Bazley's bounds for two electrons on a 3-sphere

Two electrons on the surface of a 3-sphere in ℝ⁴ have H = −½(∇₁² + ∇₂²) + V, with V = 10/r along the chord r, for unit radius. For a radius of 10 bohr the energy is E/100 hartree. E is the lowest level of symmetry ¹Fᵉ, whose states are functions of r times (ζ₁z₂ − ζ₂z₁)(ζ₁² − ζ₂²), with ζ = x + iy.

Bounds are rounded outwards (lower ones down, upper ones up). Gaps and other percentages come from the printed numbers.

Write the state as f(r) times the free state with orbital momenta 1 and 3. On f, H = 9 + K + V, and means ⟨…⟩ have the weight r⁶(4 − r²)^(5/2) on [0, 2]. Here Krᵏ = ¼k(k + 12) rᵏ − k(k + 5) rᵏ⁻², so Kr² = −14 + 7r² and Kr⁴ = −36r² + 16r⁴. ⟨Krᵏ⟩ = 0 and ⟨r⟩ = μ = (65536/15015)/π ≈ 1.389328 give ⟨r⁻¹⟩ = (13/24)μ, ⟨r²⟩ = 2, ⟨r³⟩ = (32/15)μ, ⟨r⁴⟩ = 9/2, ⟨r⁵⟩ = (256/51)μ, ⟨r⁶⟩ = 11, ⟨r⁷⟩ = (4096/323)μ, ⟨r⁸⟩ = 143/5 and ⟨r⁹⟩ = (32768/969)μ.

K has eigenfunctions f₀ = 1, f₁ = 1 − (1/2)r² and f₂ = 1 − (8/7)r² + (2/7)r⁴, at 0, 7 and 16, and ⟨f₁²⟩ = ⟨1 − r² + (1/4)r⁴⟩ = 1 − 2 + 9/8 = 1/8 and ⟨f₂²⟩ = ⟨1 − (16/7)r² + (92/49)r⁴ − (32/49)r⁶ + (4/49)r⁸⟩ = 1 − 32/7 + 414/49 − 352/49 + 572/245 = 1/35. If P projects on the first n, Schwarz's inequality gives Bazley's V ≥ P(PV⁻¹P)⁻¹P. K plus this smaller operator is an n × n matrix with all other levels untouched, so its levels are lower bounds. V⁻¹ = r/10 needs
⟨f₀|r|f₀⟩ = ⟨r⟩ = μ
⟨f₀|r|f₁⟩ = ⟨r − (1/2)r³⟩ = μ − (16/15)μ = −(1/15)μ
⟨f₁|r|f₁⟩ = ⟨r − r³ + (1/4)r⁵⟩ = μ − (32/15)μ + (64/51)μ = (31/255)μ
⟨f₀|r|f₂⟩ = ⟨r − (8/7)r³ + (2/7)r⁵⟩ = μ − (256/105)μ + (512/357)μ = −(1/255)μ
⟨f₁|r|f₂⟩ = ⟨r − (23/14)r³ + (6/7)r⁵ − (1/7)r⁷⟩ = μ − (368/105)μ + (512/119)μ − (4096/2261)μ = −(67/4845)μ
⟨f₂|r|f₂⟩ = ⟨r − (16/7)r³ + (92/49)r⁵ − (32/49)r⁷ + (4/49)r⁹⟩ = μ − (512/105)μ + (23552/2499)μ − (131072/15827)μ + (131072/47481)μ = (6493/237405)μ.
Normalized, V⁻¹ ≈ [[0.1389, −0.02620, −0.003223], [−0.02620, 0.1351, −0.03215], [−0.003223, −0.03215, 0.1330]], which is inverted before rounding.
n = 1 gives the level 10/(μ) ≈ 7.198, but f₁ stays at 7, so only E − 9 ≥ 7.
For n = 2, inverting and adding K gives [[7.4709, 1.4485], [1.4485, 14.6817]], with lowest eigenvalue 11.0763 − √(3.6054² + 1.4485²) ≈ 7.191 < 16, so E − 9 ≥ 7.190.
For n = 3, inverting and adding K gives [[7.511, 1.591, 0.567], [1.591, 15.190, 2.018], [0.567, 2.018, 24.021]], with lowest eigenvalue 7.193 < 27, so E − 9 ≥ 7.192.

From above, ⟨1/r − (1/2)r⟩ = (13/24)μ − (1/2)μ = (1/24)μ and ⟨1/r − r + (1/4)r³⟩ = (13/24)μ − μ + (8/15)μ = (3/40)μ give the Ritz matrix [[7.5255, 1.6373], [1.6373, 15.3360]], with lowest eigenvalue 11.43075 − √(3.90525² + 1.6373²) ≈ 7.196. Here are the bounds on E − 9, with gaps relative to V's shift of this level, about 7.19.
n | lower | upper | gap
1 | 7.000 | 7.526 | 7.3%
2 | 7.1907 | 7.1962 | 0.076%
4 | 7.19314 | 7.19352 | 0.0053%
8 | 7.193399 | 7.193416 | 0.00024%
16 | 7.19341221 | 7.19341270 | 6.8×10⁻⁶%
32 | 7.193412642 | 7.193412654 | 1.7×10⁻⁷%
The last step divides the gap by (6.8×10⁻⁶)/(1.7×10⁻⁷) ≈ 40 ≈ 2^5.3, and 89% of the rest is the lower bound's, measured from the middle of the final enclosure. Even functions miss the cusp f′(0)/f(0) = 5/3. Inner projections and Rayleigh–Ritz on 4 powers of r, odd ones included (10 ms), give 7.19341265255 ≤ E − 9 ≤ 7.19341265290. Altogether 16.19341265255 ≤ E ≤ 16.19341265290.